Resonant atoms and molecules on the ladder with unequal legs at filling 1

Each site of the infinite ladder with unequal legs (one leg of A sites and one of B sites) holds any number of atoms a and molecules b, with n = n_a + 2n_b. An A site (1/2 of all) has 2 AA bonds and 1 rung bond, and a B site has 2 BB bonds and 1 rung bond.
H = −Σ_AA K_ij − 2 Σ_BB K_ij − 2 Σ_rung K_ij + Σ u_i, with K_ij = a_i†a_j + ½b_i†b_j + h.c. and u = 5n(n − 1) + 5n_b − (5/4)(b†a² + h.c.), to which B sites add 3n.
Bound e, the lowest energy per site at mean density ⟨n⟩ = 1.

Bounds and percentage ranges are rounded outwards (lower ends down, upper ends up), and the tail's coefficients down. Gaps and other percentages come from the printed numbers.

Anderson's bound writes H as a sum of overlapping cluster Hamiltonians h, each at least its lowest level. A chemical potential handles the density: replacing u by v = u − n shifts e by −1. Each h conserves N = Σ n, so small N can be diagonalized (levels at or near the minimum are rounded down, to certified floors). For the tail of large N, h is bounded by a sum of one-site floors, since ±K_ij ≤ n_i + n_j, and b†a² + h.c. ≤ 4n_b + ¼n_a(n_a − 1) gives u ≥ −(75/16)n + (75/16)n² before the shift on B.
An AA bond has h = −K₁₂ + ¼(v₁ + v₂). On |b, 0⟩, |a, a⟩, |a², 0⟩ (symmetrized) it is [11/4, 0, −(5/16)√2; 0, −1/2, −2; −(5/16)√2, −2, 2]. For N = 0…2 the lowest levels are 0, −1.25, −1.6191. For whole n the floor is 1.1718n² − 2.4219n ≥ n − 2.2501 on each end, so h ≥ N − 4.5002, which is at least −1.5002 from N = 3 on.
A BB bond has h = −2K₁₂ + (1/3)(v₁ + v₂). On |b, 0⟩, |a, a⟩, |a², 0⟩ (symmetrized) it is [16/3, 0, −(5/12)√2; 0, 4/3, −4; −(5/12)√2, −4, 14/3]. For N = 0…2 the lowest levels are 0, −1.333, −1.3494. For whole n the floor is 1.5625n² − (139/48)n ≥ 2n − 85/24 on each end, so h ≥ 2N − 85/12, which is at least −1.0834 from N = 3 on.
A rung bond, from A to B, has h = −2K₁₂ + ½v₁ + (1/3)v₂. For N = 0…2 the lowest levels are 0, −2, −2.285. For whole n the floor is 2.34375n² − 4.84375n ≥ 2n − 4.5 on A and 1.5625n² − (139/48)n ≥ 2n − 85/24 on B, so h ≥ 2N − 193/24, which is at least −2.0417 from N = 3 on.
So e ≥ 1 + 1/2 × (−1.6191) + 1/2 × (−1.3494) + 1/2 × (−2.285) ≥ −1.627.

For the star of bonds around an A site, let h be 0.52u − 1.79n at the centre, plus the mean of 0.19u − 0.63n − K over its 2 AA neighbours, plus 0.08u − 0.25n − 0.72K for its rung neighbour. For N = 0…8 the lowest levels are 0, −2.274, −3.11, −3.676, −3.982, −3.977, −3.691, −3.138, −2.302. For whole n the floor is 2.4375n² − 5.9475n ≥ 0.98n − 4.49 on the centre, 0.44531n² − 1.2604n ≥ 0.98n − 2.71341 on each of 2 tips and 0.375n² − 1.105n ≥ 0.98n − 2.88 on one tip, so h ≥ 0.98N − 12.797, which is at least −3.977 from N = 9 on.
For the star of bonds around a B site, let h be 0.68u − 2.63n at the centre, plus the mean of 0.24u − 0.05n − 2K over its 2 BB neighbours, plus 0.29u − 0.51n − 1.28K for its rung neighbour. For N = 0…7 the lowest levels are 0, −2.28, −3.411, −3.88, −3.8833, −3.394, −2.44, −1.035. For whole n the floor is 3.1875n² − 7.0575n ≥ 1.4n − 5.27 on the centre, 0.5625n² − 1.2275n ≥ 1.4n − 3.005 on each of 2 tips and 1.3593n² − 3.1494n ≥ 1.4n − 3.6616 on one tip, so h ≥ 1.4N − 14.9416, which is at least −3.7416 from N = 8 on.
The stars add up to H with u replaced by u − 2.93n, so e ≥ 2.93 + 1/2 × (−3.982) + 1/2 × (−3.8833) ≥ −1.003.

Trial states bound e from above. The best Gutzwiller product of one-site states that was found has probabilities P(0), P(1), … ≈ 0.137, 0.657, 0.195, 0.011, <0.001, … with |⟨a⟩| = 0.88 and |⟨b⟩| = 0.04 on A, and 0.260, 0.573, 0.156, 0.011, <0.001, … with |⟨a⟩| = 0.88 and |⟨b⟩| = 0.03 on B. From its unrounded amplitudes, on-site energy 3.4157 and hopping −3.9026 give e ≤ −0.486. Products of clusters of 2 sites, holding all the rung bonds, give −0.567. Matrix-product states of bond dimension 2, 4, 8 and 12 give −0.666, −0.718, −0.731 and −0.733.

In the table, a cluster's bonds first have equal weights within a class, each with its share of its ends. Then each u, n and bond gets its own weight. The chemical potential is optimized for every entry. Sectors up to the listed N (lower for a row's smaller clusters) are certified one by one, on symmetric states, which hold the lowest level by Perron–Frobenius. A double star is a bond and every bond that touches it. 'With all neighbours' adds every adjacent site, and all bonds among them. An asterisk means that the tail's floor is reached, so a higher N could do better. Gaps from the reweighted bounds to −0.733 are relative to T = 3.98, the size of the hopping energy in the matrix-product state.
clusters | sites | N ≤ | states in the largest sector | e ≥ (equal) | e ≥ (reweighted) | gap | seconds
bonds | 2, 2, 2 | 18 | 385 | −1.627 | −1.615 | 22% | 0.8
pairs of adjacent bonds of one class + rung bonds | 3, 3, 2 | 6 | 66 | −1.396 | −1.346 | 15% | 0.2
stars | 4, 4 | 9 | 986 | −1.045 | −1.003 | 6.8% | 2
4-rings | 4 | 8 | 550 | −1.074 | −1.074 | 8.6% | 0.1
double stars | 6, 6, 6 | 13 | 84903 | −0.936 | −0.879 | 3.7% | 76
two 4-rings on one bond | 6 | 11 | 28228 | −0.908* | −0.882 | 3.7% | 5
bonds with all neighbours | 6, 6, 6 | 13 | 85684 | −0.911 | −0.872 | 3.5% | 76

Once averaged over the lattice's symmetries, a state has the same ⟨n⟩, ⟨u⟩ and ⟨K⟩ throughout each class, and reweighting exploits that. The optimum of the equally weighted bonds with all neighbours has these uncertified averages (leaving out a cluster whose bonds' best weights are nearly 0, where any missing share lies):
part | averages | its best share of the class's u or K
α: 2 A sites of degree 3 | ⟨n⟩ = 1.05, ⟨u⟩ = 1.85 | 0.43
β: 2 A sites of degree 1 | ⟨n⟩ = 1.03, ⟨u⟩ = 1.32 | 0.06
γ: 2 B sites of degree 2 | ⟨n⟩ = 0.92, ⟨u⟩ = 4.26 | 0.10
1 AA bond α–α | ⟨K⟩ = 1.52 | 0.36
2 AA bonds α–β | ⟨K⟩ = 1.55 | 0.32
2 rung bonds α–γ | ⟨K⟩ = 1.61 | 0.28
1 BB bond γ–γ | ⟨K⟩ = 1.62 | 0.04
δ: 2 B sites of degree 3 | ⟨n⟩ = 0.94, ⟨u⟩ = 4.57 | 0.79
ε: 2 B sites of degree 1 | ⟨n⟩ = 0.97, ⟨u⟩ = 4.49 | 0.10
ζ: 2 A sites of degree 2 | ⟨n⟩ = 1.08, ⟨u⟩ = 2.00 | 0.49
1 BB bond δ–δ | ⟨K⟩ = 1.58 | 0.50
2 BB bonds δ–ε | ⟨K⟩ = 1.68 | 0.45
2 rung bonds δ–ζ | ⟨K⟩ = 1.65 | 0.70
1 AA bond ζ–ζ | ⟨K⟩ = 1.64 | 0.30
After reweighting, ⟨u⟩ = 1.90 on A sites, ⟨u⟩ = 4.48 on B sites, ⟨K⟩ = 1.60 on AA bonds, ⟨K⟩ = 1.65 on rung bonds and ⟨K⟩ = 1.61 on BB bonds. Leaving the weights of n, of u or of the bonds unoptimized gives −0.891, −0.902 or −0.899. With all weights free, also making equivalent sites agree on every P(n) up to n = 4 adds nothing visible. Thus −0.872 ≤ e ≤ −0.733, and the Gutzwiller bound is too high by 6.2% to 9.7% of T.

With the hopping scaled by s, using reweighted stars:
s | e ≥ | Gutzwiller e ≤
1/4 | 1.346 | 1.500
1/2 | 0.817 | 1.189
3/4 | −0.014 | 0.436
5/4 | −2.076 | −1.500
3/2 | −3.200 | −2.572
2 | −5.527 | −4.827
As e is concave in s, the true hopping energy at s = 1 is at least (−5.527 + 0.733)/1 = −4.794 and at most (−0.733 − 0.817)/0.5 = −3.1.